Necessary and sufficient conditions for the well (1 + 4r)e^(−r) to bind

In the continuum in three dimensions, H = −∇² − g v(r) (ħ = 1, mass ½), with v(r) = (1 + 4r)e^(−r). For angular momenta ℓ = 0, 1, 2, 5, 6, 7 and 15, bound the coupling at which the first bound state appears.

Bounds and their coefficients are rounded outwards (lower bounds down, sufficient couplings up). The table of lower bounds and the errors come from the printed numbers.

With t = ln r and λ = ℓ + ½, a sector binds exactly when some w(t), which stands for √r times the radial function, has ∫(w′² + λ²w²) dt < g∫q w² dt, where q = r²v. Hölder's inequality and the sharp Sobolev inequality on the line then require g^p I(p) ≥ C(2λ)^(2p−1), with I(p) = ∫q^p dt and C = p^p Γ(p)²/((p − 1)^(p−1) Γ(2p)) (Glaser–Martin–Grosse–Thirring). p = 1 is Bargmann's condition.

I(1) = ∫ [(r + 4r²)e^(−r)] dr = 1 + 8 = 9, so g ≥ 2λ/9
I(5/4) = ∫ r^(3/2) (1 + 4r)^(5/4) e^(−5r/4) dr ≈ 12.4073, so g ≥ 0.34389λ^(6/5)
I(3/2) = ∫ r²(1 + 4r)^(3/2) e^(−3r/2) dr ≈ 17.5073, so g ≥ 0.37876λ^(4/3)
I(2) = ∫ [(r³ + 8r⁴ + 16r⁵)e^(−2r)] dr = 3/8 + 6 + 30 = 291/8 = 36.375, so g ≥ 0.38291λ^(3/2)
I(3) = ∫ [(r⁵ + 12r⁶ + 48r⁷ + 64r⁸)e^(−3r)] dr = 40/243 + 320/81 + 8960/243 + 286720/2187 = 376360/2187 ≈ 172.090, so g ≥ 0.34715λ^(5/3)
I(4) = ∫ [(r⁷ + 16r⁸ + 96r⁹ + 256r¹⁰ + 256r¹¹)e^(−4r)] dr = 315/4096 + 315/128 + 8505/256 + 14175/64 + 155925/256 = 3548475/4096 ≈ 866.327, so g ≥ 0.31627λ^(7/4)
I(6) = ∫ [(r¹¹ + 24r¹² + 240r¹³ + 1280r¹⁴ + 3840r¹⁵ + 6144r¹⁶ + 4096r¹⁷)e^(−6r)] dr ≈ 23976.9, so g ≥ 0.27784λ^(11/6)
p → ∞ is Hardy's bound. q peaks at r ≈ 2.92, where dq/dr = r(2 + 11r − 4r²)e^(−r) vanishes, and q ≤ 5.8311 gives g ≥ 0.17149λ².

The resulting lower bounds on g are:
ℓ | p = 1 | 5/4 | 3/2 | 2 | 3 | 4 | 6 | ∞
0 | 0.111 | 0.1496 | 0.1503 | 0.135 | 0.109 | 0.0940 | 0.0779 | 0.0428
1 | 0.333 | 0.559 | 0.650 | 0.7034 | 0.682 | 0.643 | 0.584 | 0.385
2 | 0.555 | 1.03 | 1.28 | 1.513 | 1.5986 | 1.572 | 1.49 | 1.07
5 | 1.22 | 2.65 | 3.67 | 4.93 | 5.94 | 6.247 | 6.325 | 5.18
6 | 1.44 | 3.25 | 4.59 | 6.34 | 7.85 | 8.36 | 8.5928 | 7.24
7 | 1.66 | 3.85 | 5.56 | 7.86 | 9.97 | 10.75 | 11.170 | 9.64
15 | 3.44 | 9.22 | 14.6 | 23.3 | 33.4 | 38.2 | 42.2 | 41.2

Martin's s-wave condition is g² ∫v dr ∫r²v dr ≥ 1. Here ∫v dr = 1 + 4 = 5 and ∫r²v dr = 2 + 24 = 26, so g ≥ 0.087.

Any trial w gives a sufficient coupling, the left side's integral over the right's. Calogero's has a kink at r = R, and the Sobolev optimizers are smooth.
ℓ = 0: √min(r/R, R/r) with R = 2.7 gives 1/5.7835, or 0.173. √sech(ln(r/2.6)) gives (3π/8)/7.69316, or 0.15314.
ℓ = 1: min(r/R, R/r)^(3/2) with R = 2.8 gives 3/3.1770, or 0.945. sech(3 ln(r/2.7)/2) gives 4/5.63621, or 0.7097.
ℓ = 2: min(r/R, R/r)^(5/2) with R = 2.9 gives 5/2.1265, or 2.36. sech²(5 ln(r/2.7)/4) gives 8/4.98830, or 1.6038.
ℓ = 5: min(r/R, R/r)^(11/2) with R = 2.9 gives 11/1.0368, or 10.61. sech⁵(11 ln(r/2.8)/10) gives (512/21)/3.84288, or 6.3445.
ℓ = 6: min(r/R, R/r)^(13/2) with R = 2.9 gives 13/0.88264, or 14.73. sech⁵(13 ln(r/2.8)/10) gives (6656/231)/3.34854, or 8.6050.
ℓ = 7: min(r/R, R/r)^(15/2) with R = 2.9 gives 15/0.76796, or 19.6. sech⁵(3 ln(r/2.9)/2) gives (2560/77)/2.95943, or 11.235.
ℓ = 15: min(r/R, R/r)^(31/2) with R = 2.9 gives 31/0.37507, or 82.7. sech⁸(31 ln(r/2.9)/16) gives (1015808/12155)/1.86910, or 44.72.

A validated node count gives the true thresholds, and relative errors are measured from the middle of its interval. The table has them for the better upper bound and for the best finite p above. Its last columns share out the latter's loss, unless that is negligible, between the two inequalities, in the true state (uncertified).
ℓ | between | upper bound's error | p | its error | Hölder's share | Sobolev's
0 | 0.152335 and 0.152336 | 0.53% | 3/2 | 1.3% | 75% | 25%
1 | 0.70778 and 0.70779 | 0.27% | 2 | 0.62% | 70% | 30%
2 | 1.60220 and 1.60221 | 0.10% | 3 | 0.23% | 77% | 23%
5 | 6.33633 and 6.33634 | 0.13% | 6 | 0.18% | 60% | 40%
6 | 8.59956 and 8.59957 | 0.063% | 6 | 0.079% | 67% | 33%
7 | 11.2056 and 11.2057 | 0.26% | 6 | 0.32% | 56% | 44%
15 | 44.399 and 44.400 | 0.72% | 6 | 5.0% | 52% | 48%